A moment bootstrap for the Hubbard model on the diamond chain at n = 1

Spin-½ electrons move on an infinite one-dimensional lattice with sites A, B and C in each cell. Each cell's bonds, with the far end's cell offset in brackets, are A–B, A–C, B–A(1), C–A(1). Coordination numbers are 4 for A, and 2 for B and C.

  H = −Σ_bonds t T_ij + Σ_sites (U/2) q_i²,

with T_ij = Σ_σ (c†_iσ c_jσ + h.c.) and q_i = n_i − 1. Here t = 1 and U = 16. There is n = 1 electron per site, and e is the ground-state energy per site. Which families of operators raise the lower bound on e most?

Bounds on e are rounded outwards (lower ones down, upper ones up). Gaps and percentages come from the rounded bounds.

For any operators O_a, the matrix ⟨O_a† O_b⟩ is positive semidefinite. The expectation values (moments) of a ground state averaged over the symmetries of H, particle–hole included, obey this. So the least energy of all symmetric moments that do, and that have the given density, is a lower bound, which a sum of squares certifies. Sites are named by position, so B1 is site B of cell 1. The equations of motion
  [c↑(A1), H] = −[c↑(B0) + c↑(C0) + c↑(B1) + c↑(C1)] + 16(n↓(A1) − ½) c↑(A1),
  [c↑(B0), H] = −[c↑(A0) + c↑(A1)] + 16(n↓(B0) − ½) c↑(B0)
suggest which O to try.

Positive density matrices on single bonds, kept throughout, give e ≥ −0.80741. At that optimum the amplitudes g = ⟨c†_i↑ c_j↑⟩ around site A have Σg² = 4 × 0.2774² ≈ 0.308, above Pauli's limit ⟨n↑⟩(1 − ⟨n↑⟩) = 0.500 × 0.500 ≈ 0.250. Operators are taken from windows: those of radius 0 to 7, counted in bonds, around the site B0 hold 1, 3, 8, 10, 14, 16, 20 and 22 sites. Taking as O every c_i and c†_i in the largest window gives −0.77409. That optimum has Σg² = 4 × 0.2265² ≈ 0.205. The site is empty, spin up, spin down or doubly occupied with probabilities 0.027, 0.473, 0.473 and 0.027, for which Cauchy–Schwarz allows 0.473(√0.027 + √0.027)² ≈ 0.051, so no state has these moments. Adding b_iσ = (2n_i,−σ − 1)c_iσ gives −0.30724. With windows of radius 0, 1, 2, 3, 5 and 7 this bound is −0.80741, −0.49638, −0.30771, −0.30726, −0.30724 and −0.30724.

Upper bounds come from trial states. Uncorrelated sites, filled at random so as to minimize just the on-site terms, have energy 0. A Hartree–Fock state (local spins up to 0.49, a net spin of 0.17 per site) gives e ≤ −0.16473. Matrix-product states of bond dimension 16 and 40 give e ≤ −0.19899 and −0.19918, the last with Sᶻ = 1/2 per cell. A gap is the distance from a lower bound to −0.19918, relative to the energy 0.19918 gained over the uncorrelated sites.

Each round now tries every remaining family and keeps the best. One-site operators fill the window of radius 5, and the others that of radius 4, which has 16 bonds. Here a pair i, j is a bond; a triple i, j, k is any three connected sites; l is two bonds from i; S is the spin. Adjoints and all spin components are included. The 4-site ρ is the density matrix of the sites A0 B0 C0 A1. A ground state also has ⟨[H, O]⟩ = 0, which is tried for number-conserving O of low degree whose equation needs no new moments. Trials above a size limit were skipped. Each entry is the rise of the rounded lower bound, in percent of the distance 0.10806 from −0.30724 to the upper bound, and 0 stands for anything under 0.05.
family | new moments at first | round 1 | round 2 | round 3 | round 4
{n_i, n_i², S_i, c†_i c_j} | 156 | 0 | 0 | 0 | 0
{c_i c_i, c_i c_j} | 60 | 0 | 0 | 0 | 0
q_i c_j | 89 | 15.3 | 0.4 | 0.2 | 0.1
S_i c_j | 112 | 81.9 | kept | kept | kept
c†_i c_j c_j | 89 | 2.2 | 0.2 | 0.1 | 0.1
S_i S_j | 58 | 0 | 0 | 0 | 0
q_i q_j | 25 | 0 | 0 | 0 | 0
S_i b_j | 112 | 75.8 | 5.4 | 5.9 | kept
c†_i c_j c_k | 998 | 6.5 | 7.5 | not tried | not tried
c†_i c_l | 168 | 0 | 0 | 0 | 0
S_i c_l | 156 | 17.7 | 8.0 | kept | kept
S_i S_l | 118 | 0 | 0 | 0 | 0
4-site ρ | 156 | 36.2 | 5.0 | 0.6 | 0.5
⟨[H, O]⟩ = 0 | 0 | no equations | no equations | 0.1 | 0.1
Most of what S_i b_j offered in round 1 is also supplied by S_i c_j. Most of what 4-site ρ offered in round 1 is also supplied by S_i c_j.

In the ladder each row adds to those above it. The last columns are some uncertified means at one optimum. Sums and limits use their unrounded values.
added | moments | largest matrix | seconds for this solve alone | lower bound | gap | q_i² on A | q_i² on B and C | T_ij | S_i·S_j | Σg² | its Cauchy–Schwarz limit
bonds only | 8 | 4 | <0.1 | −0.80741 | 305% | 0.084 | 0.084 | 1.109 | −0.687 | 0.308 | 0.077
c_i | 14 | 22 | <0.1 | −0.77409 | 289% | 0.054 | 0.054 | 0.906 | −0.709 | 0.205 | 0.051
b_i | 40 | 44 | <0.1 | −0.30724 | 54% | 0.049 | 0.025 | 0.428 | −0.555 | 0.046 | 0.047
S_i c_j | 152 | 76 | 0.1 | −0.21876 | 9.8% | 0.039 | 0.020 | 0.323 | −0.373 | 0.026 | 0.037
S_i c_l | 433 | 124 | 0.7 | −0.21015 | 5.5% | 0.037 | 0.019 | 0.310 | −0.349 | 0.024 | 0.036
S_i b_j | 775 | 156 | 2 | −0.20376 | 2.3% | 0.036 | 0.019 | 0.300 | −0.356 | 0.023 | 0.035
4-site ρ | 907 | 156 | 2 | −0.20327 | 2.1% | 0.036 | 0.019 | 0.299 | −0.356 | 0.022 | 0.035
A spin with four neighbours has Σ_j S_i·S_j ≥ −1.5. In the row 'S_i c_j', site A holds a spin with probability 0.962, which allows −1.443, yet the sum is −1.493. The later rows respect this to 0.01 at that site.

From the bound −0.20327 after round 4, leaving out c_i costs 0.05480; b_i costs 0.05272; S_i b_j costs 0.00621; S_i c_j costs 0.00550; S_i c_l costs 0.00391; 4-site ρ costs 0.00049.

The gap 0.00409 of the best bound splits among the terms of H by the difference of their uncertified means:
term | coefficient per site | mean in the bound | in the best trial state | part of the gap
q_i² on A | 8/3 | 0.03599 | 0.03499 | −0.00267
q_i² on B and C | 16/3 | 0.01861 | 0.01797 | −0.00341
T_ij | −4/3 | 0.29885 | 0.29124 | 0.01015
These approximate parts add up to 0.00407.

Result: −0.20327 ≤ e ≤ −0.19918, a gap of 2.1%. The best mean-field energy found, −0.16473, is too high by 0.03445 to 0.03854.